Quantum bond vibrations in a C₁₈H₁₄ skeleton with one five-membered ring, one six-membered ring and one seven-membered ring

In a Su–Schrieffer–Heeger model without Coulomb terms, 18 π electrons in all, each of spin ½, move on 18 carbon atoms, bonded along 1–2–3–4–5–6–7–8–9–10–11–12–3, 6–10, 9–13–14–15–16–17–18–13. The one-electron matrix h has −t on each of the 20 bonds, and each t is the coordinate of its own untruncated oscillator, with the potential (t − 1)²/κ and the quantum ω. In units of an unstrained bond's hopping, κ = 0.4 and ω = 0.1. Enclose the ground energy E, counted from the free oscillators' zero-point energy.

Bounds are rounded outwards (lower ones down, upper ones up), and both terms of a bond's energy are rounded so as to lower it. The tables' gaps come from the printed numbers.

At t = 1, det(x + h) = (x − 1)²(x + 1)²(x + 2)(x¹³ − 2x¹² − 14x¹¹ + 28x¹⁰ + 70x⁹ − 142x⁸ − 149x⁷ + 316x⁶ + 124x⁵ − 298x⁴ − 28x³ + 100x² − x − 8). The occupied Hückel levels are −2.438, −2.087, −1.864, −1.411, −1.234, −1.000, −1.000, −0.702, −0.379, which before rounding give −24.231. A Lewis structure that doubles 1–2, 3–12, 4–5, 6–7, 8–9, 10–11, 13–18, 14–15, 16–17, at t = 1.4, gives E ≤ −9·2.4 = −21.6.

At any geometry the electrons' energy is at least −tr|X|, with X = h − μ, and tr|X| ≤ tr(A + XA⁻¹X)/2 for every matrix A > 0. That is quadratic in the t's, so H lies above a set of softened harmonic oscillators. For μ = 0 and a diagonal A, each atom adds −A/2. A bond gains −ct², with c the mean of 1/A on its two atoms, and its ground energy is −c/(1 − κc) + (ω/2)(√(1 − κc) − 1).
A = 1.9, as in McClelland's bound, gives E ≥ −18·0.95 − 20(0.6667 + 0.0056) = −30.546. Better, take A = 1.4 on the one atom with one bond, 1.8 on the twelve atoms with two bonds and 2.2 on the five atoms with three bonds:
one bond of type 1–2: c = 40/63, 1 − κc = 47/63, energy −0.8511 − 0.0069
seven bonds of type 2–2: c = 5/9, 1 − κc = 7/9, energy −0.7143 − 0.006
nine bonds of type 2–3: c = 50/99, 1 − κc = 79/99, energy −0.633 − 0.0054
three bonds of type 3–3: c = 5/11, 1 − κc = 9/11, energy −0.5556 − 0.0048
So E ≥ −(1·1.4 + 12·1.8 + 5·2.2)/2 − 1·0.858 − 7·0.7203 − 9·0.6384 − 3·0.5604 = −30.3269.

From above, relaxing the bonds to t = 1 + κp, with p the bond order, moves the levels to −2.98, −2.59, −2.31, −1.76, −1.55, −1.28, −1.27, −0.91, −0.49, at an elastic cost of 3.044. From the unrounded levels, that determinant gives E ≤ −27.267, and mixing in states with one phonon and one electron–hole pair gives E ≤ −27.309 (30 ms). The unrounded levels' HOMO–LUMO gap goes from 0.690 to 0.904. The tables give upper minus lower bound relative to the upper bound's gain over Hückel, here 3.078. The choice A = |X|, with μ at the Fermi level, makes the inequality exact at one geometry. At the relaxed one its diagonal is 1.25, 1.70, 1.90, 1.60, 1.59, 1.90, 1.58, 1.61, 1.85, 1.87, 1.60, 1.59, 1.96, 1.63, 1.70, 1.66, 1.70, 1.63. The first two rows are worked above, and each later bound is a separate certificate with a full matrix A.
A | E ≥ | gap
a number | −30.546 | 105%
by number of bonds | −30.3269 | 98%
|X| with every t ≈ 1.24 | −27.497 | 6.1%
|X| at the relaxed geometry | −27.445 | 4.4%
optimized (40 ms) | −27.442 | 4.3%

At the relaxed geometry the comparison potential touches the true one and is convex, so for classical nuclei that geometry is the global minimum (to 10⁻⁶ in energy). The optimized A leaves frequencies of 0.74 to 0.90 times ω. Against the determinant it loses 0.175, 1.3% of that in the potential's minimum and 98.7% in zero-point energy, while the phonon admixture gains 0.042. Uncertified:
bonds | Hückel p | relaxed t | mean t in the lower bound
1–2 | 0.89 | 1.36 | 1.36
2–3 | 0.43 | 1.16 | 1.16
3–4, 5–6 | 0.57 | 1.23 | 1.23
3–12, 6–7, 10–11 | 0.58 | 1.23 | 1.23
4–5 | 0.69 | 1.28 | 1.27
6–10 | 0.42 | 1.16 | 1.16
7–8, 11–12, 14–15, 17–18 | 0.68 | 1.27 | 1.27
8–9 | 0.60 | 1.24 | 1.24
9–10 | 0.55 | 1.22 | 1.22
9–13 | 0.40 | 1.15 | 1.15
13–14, 13–18 | 0.61 | 1.25 | 1.24
15–16, 16–17 | 0.66 | 1.26 | 1.26

one change | range of relaxed t | E ≥, relaxed A | E ≥, optimized A | E ≤ | gap
ω = 0.03 | as above | −27.321 | −27.320 | −27.280 | 1.3%
ω = 0.3 | as above | −27.800 | −27.779 | −27.383 | 13%
ω = 0.5 | as above | −28.154 | −28.102 | −27.444 | 20%
ω = 1 | as above | −29.041 | −28.867 | −27.564 | 39%
κ = 0.1 | 1.04 to 1.09 | −25.038 | −25.038 | −25.001 | 4.8%
κ = 0.2 | 1.08 to 1.18 | −25.842 | −25.841 | −25.770 | 4.6%
κ = 0.3 | 1.11 to 1.27 | −26.644 | −26.643 | −26.540 | 4.5%
κ = 1.2 | 1.39 to 2.13 | −33.836 | −33.813 | −33.471 | 3.7%
κ = 1.5 | 1.46 to 2.42 | unstable | −36.206 | −35.786 | 3.6%